Order of two Bloch levels at k = (1, 0) in a centred rectangular lattice with plane group cm

A particle in the infinite continuum has H = −∇² + V, with

V = −0.8 C₁ − 0.4 C₂
C₁ = cos x cos y
C₂ = sin 2y

The coordinates are the phases bᵢ·r of the conventional cell's reciprocal basis, so ∇² = ∂x² + 1.5∂y², with energies in units of ħ²b₁²/2m. Reciprocal vectors G = (h, j) have integer entries with h + j even, and |G|² = h² + 1.5j².

At Bloch vector k = (1, 0), sector A is odd under (x, y) → (−x, y). Sector B is even under (−x, y). Bound their lowest levels, E_A and E_B, and Δ = E_B − E_A.

Bounds are rounded outwards (lower ones down, upper ones up). Percentages, and bounds on Δ for this V, come from the printed numbers.

Term by term V ≥ −(0.8×1 + 0.4×1) = −1.2, and subdividing the cell proves V ≥ v = −1.04.

Sector A has symmetrized waves of kinetic energy 1, 5.5, 5.5, …, of which eight are needed.

function | kinetic energy t | mean square
f₁ = sin x | 1 | 1/2
f₂ = sin 2x sin y | 5.5 | 1/4
f₃ = sin 2x cos y | 5.5 | 1/4
f₄ = sin x sin 2y | 7 | 1/4
f₅ = sin x cos 2y | 7 | 1/4
f₆ = sin 3x | 9 | 1/2
f₇ = sin 3x cos 2y | 15 | 1/4
f₈ = sin 2x sin 3y | 17.5 | 1/4

C₁f₁ = (1/2) f₃
C₂f₁ = f₄
Vf₁ = −0.4 f₃ − 0.4 f₄
C₁f₃ = (1/4) f₁ + (1/4) f₅ + (1/4) f₆ + (1/4) f₇
C₂f₃ = (1/2) f₂ + (1/2) f₈
Vf₃ = −0.2 f₁ − 0.2 f₂ − 0.2 f₅ − 0.2 f₆ − 0.2 f₇ − 0.2 f₈

So f₁ has energy θ = 1, and squared couplings (after normalization) w₃ = 0.4²/2 = 0.08 and w₄ = 0.4²/2 = 0.08. Orthogonal to f₁ and f₃, H ≥ t + v ≥ 5.5 − 1.04 = 4.46. So E = 0.9661 is a lower bound if the Schur complement of H − E on f₁ and f₃ is nonnegative. Each other function lowers that by at most the product of its couplings over t + v − E, which leaves 1/2 × [[a, b], [b, c]], with
a = 0.0339 − 0.08/4.9939 ≥ 0.01788
c = 2.26695 − 0.02/3.4939 − 0.02/4.9939 − 0.04/6.9939 − 0.02/12.9939 − 0.02/15.4939 ≥ 2.24867
b = −0.2
As a > 0 and ac ≥ b², E_A ≥ 0.9661. From above, f₁ + u f₃ has energy (1 − 0.4 u + 2.75 u²)/(1 + 0.5 u²), and u = 0.089 gives E_A ≤ 0.9823.

Sector B starts at t = 1, 1.5, 1.5, …, of which seven are needed.

function | t | mean square
g₁ = cos x | 1 | 1/2
g₂ = cos y | 1.5 | 1/2
g₃ = sin y | 1.5 | 1/2
g₄ = cos 2x cos y | 5.5 | 1/4
g₅ = cos x cos 2y | 7 | 1/4
g₆ = cos x sin 2y | 7 | 1/4
g₇ = sin 3y | 13.5 | 1/2

C₁g₁ = (1/2) g₂ + (1/2) g₄
C₂g₁ = g₆
Vg₁ = −0.4 g₂ − 0.4 g₄ − 0.4 g₆
C₁g₂ = (1/2) g₁ + (1/2) g₅
C₂g₂ = (1/2) g₃ + (1/2) g₇
Vg₂ = −0.4 g₁ − 0.2 g₃ − 0.4 g₅ − 0.2 g₇

Here θ = 1, and w₂ = 0.4² = 0.16, w₄ = 0.4²/2 = 0.08 and w₆ = 0.4²/2 = 0.08. Keeping g₁ and g₂, with E = 0.409 below 1.5 − 1.04:
a = 0.591 − 0.08/4.051 − 0.08/5.551 ≥ 0.5568
c = 1.091 − 0.04/0.051 − 0.08/5.551 − 0.04/12.051 ≥ 0.2889
b = −0.4
As a > 0 and ac ≥ b², E_B ≥ 0.409. From above, g₁ + u g₂ has energy (1 − 0.8 u + 1.5 u²)/(1 + u²), and u = 0.55 gives E_B ≤ 0.779.

So far −0.5733 ≤ Δ ≤ −0.1871, which already puts B lower. Now let P project on a sector's n functions of least kinetic energy, listed above or not. Ritz's upper bound ignores the rest. Schur's lower bound keeps the couplings to them, but lowers V to −1.04 among them. Aronszajn's lowers W = V + 1.04 ≥ 0 to WP(PWP)⁻¹PW, and also bounds the second level, which Temple's inequality needs.

sector | n | Ritz (upper) | Schur | Aronszajn | Temple | (upper − best lower)/splitting | time
A | 1 | 1.000 | 0.961 | 0.962 | 0.953 | 16% | 3 ms
A | 3 | 0.983 | 0.966 | 0.966 | 0.963 | 7.3% | 4 ms
A | 8 | 0.968898 | 0.968861 | 0.968862 | 0.968764 | 0.015% | 3 ms
A | 19 | 0.96886411 | 0.96886409 | 0.96886409 | 0.96886403 | 8.6×10⁻⁶% | 4 ms
B | 1 | 1.00 | 0.23 | 0.36 | no bound | 274% | 3 ms
B | 3 | 0.765 | 0.729 | 0.731 | 0.501 | 15% | 3 ms
B | 7 | 0.7363 | 0.7350 | 0.7350 | 0.7155 | 0.56% | 3 ms
B | 16 | 0.7351525 | 0.7351459 | 0.7351460 | 0.7349255 | 0.0028% | 4 ms
B | 36 | 0.73514620 | 0.73514619 | 0.73514619 | 0.73514617 | 4.3×10⁻⁶% | 5 ms

Hence −0.23371792 ≤ Δ ≤ −0.23371789, and B is lower. Among all the levels at this k (uncertified), E_A is band 2 and E_B is band 1.

First-order perturbation theory gives Δ = 0, missing the splitting. Second order gives 1 − 0.08/4.5 − 0.08/6 ≈ 0.968889 for A, which is provably too high, by about 0.011% of |Δ|. For B it gives 1 − 0.16/0.5 − 0.08/4.5 − 0.08/6 ≈ 0.648889, which is provably too low, by about 37% of |Δ|.

With λV in place of V, the two unrounded second-order sums predict Δ ≈ −0.32 λ².

λ | predicted | certified Δ
−1 | −0.320 | [−0.234, −0.233]
0.25 | −0.0200 | [−0.0195, −0.0194]
0.5 | −0.0800 | [−0.0721, −0.0720]
1 | −0.320 | [−0.234, −0.233]
2 | −1.28 | [−0.627, −0.626]
4 | −5.12 | [−1.41, −1.40]